Is there a bond in the 3pσ state of NH⁷⁺?

An electron in ℝ³ has H = −½Δ − 7/r_A − 1/r_B in atomic units, with A and B fixed R apart. In ξ = (r_A+r_B)/R and η = (r_B−r_A)/R, the level that becomes 3p in the united atom, 3pσ, has axial angular momentum m = 0, one node in ξ and one node in η. With its energy E(R), does W = E + 7/R have a well, or dip under its limit at infinite R?

Bounds are rounded outwards (lower ones down, upper ones up), with distances after "good to" rounded up. The percentage and the limit on t come from the printed numbers, and are rounded down.

2sσ and 3pσ never cross, so at large R they end at −49/8 (n = 2 on A) and −49/18 (n = 3 on A), 3pσ with parabolic numbers n₁ = 1, n₂ = 1. There W ≈ −49/18 + 6/R + 36/(49R³) (uncertified), which repels at long range through the charges 1 and 6 of the fragments.

With E = −2p²/R², 2r_Ar_B(H−E) is the sum of X = −∂(ξ²−1)∂ + p²(ξ²−1) − 8Rξ on ξ > 1 and Y = −∂(1−η²)∂ + p²(1−η²) − 6Rη on |η| < 1. X's second eigenvalue α and Y's second β grow with p and cancel at the level, so 3pσ lies above a trial energy exactly when α + β > 0 there. On Laguerre and Legendre series, X and Y are diagonal plus a sum of squares. Dropping the squares beyond a cut gives exact floors under α and β, and zeroing the coefficients beyond it gives ceilings. At R = 20.8, cuts at N Laguerre and L Legendre terms give:
N | L | W ≥ | W ≤ | above −49/18?
3 | 11 | −3.091 | −2.050 | undecided
3 | 13 | −2.835 | −2.280 | undecided
3 | 15 | −2.584 | −2.390 | yes
3 | 17 | −2.462 | −2.425 | yes
3 | 19 | −2.438 | −2.432 | yes
3 | 21 | −2.435 | −2.433 | yes

By the virial theorem the product RE falls as R grows, with slope −⟨−½Δ⟩. So a floor under E at R keeps W ≥ −49/18 inwards as far as (RE + 7)/(−49/18). From R = 25:
E(25) ≥ −2.77, so RW ≥ 25×(−2.77) + 7 = −62.25, good to 22.9.
E(22.9) ≥ −2.77, so RW ≥ 22.9×(−2.77) + 7 = −56.433, good to 20.8.
E(20.8) ≥ −2.78, so RW ≥ 20.8×(−2.78) + 7 = −50.824, good to 18.7.
E(18.7) ≥ −2.78, so RW ≥ 18.7×(−2.78) + 7 = −44.986, good to 16.6.
E(16.6) ≥ −2.79, so RW ≥ 16.6×(−2.79) + 7 = −39.314, good to 14.5.
E(14.5) ≥ −2.8, so RW ≥ 14.5×(−2.8) + 7 = −33.6, good to 12.4.
E(12.4) ≥ −2.81, so RW ≥ 12.4×(−2.81) + 7 = −27.844, good to 10.3.
E(10.3) ≥ −2.82, so RW ≥ 10.3×(−2.82) + 7 = −22.046, good to 8.1.
E(8.1) ≥ −2.85, so RW ≥ 8.1×(−2.85) + 7 = −16.085, good to 6.
E(6) ≥ −2.89, so RW ≥ 6×(−2.89) + 7 = −10.34, good to 3.8.
E(3.8) ≥ −2.98, so RW ≥ 3.8×(−2.98) + 7 = −4.324, good to 1.6.
E(1.6) ≥ −3.25, so RW ≥ 1.6×(−3.25) + 7 = 1.8, which isn't negative.
These 12 steps (60 ms) prove W ≥ −49/18 for all R ≤ 25. They exclude neither a well above −49/18 nor one beyond 25. The 6/R alone would allow steps of 6/(49/18) ≈ 2.2; the first is 2.1, and the shortest but the last 2.1.

At R = 20.8, E ≤ −2.7702 lies at least 0.0479 under −49/18, which is at least 14.2% of the repulsion 7/20.8. Multiplying both charges by t and dividing R by t multiplies E by t² and the repulsion by t³, so 3pσ would dip under its limit for t < 0.142.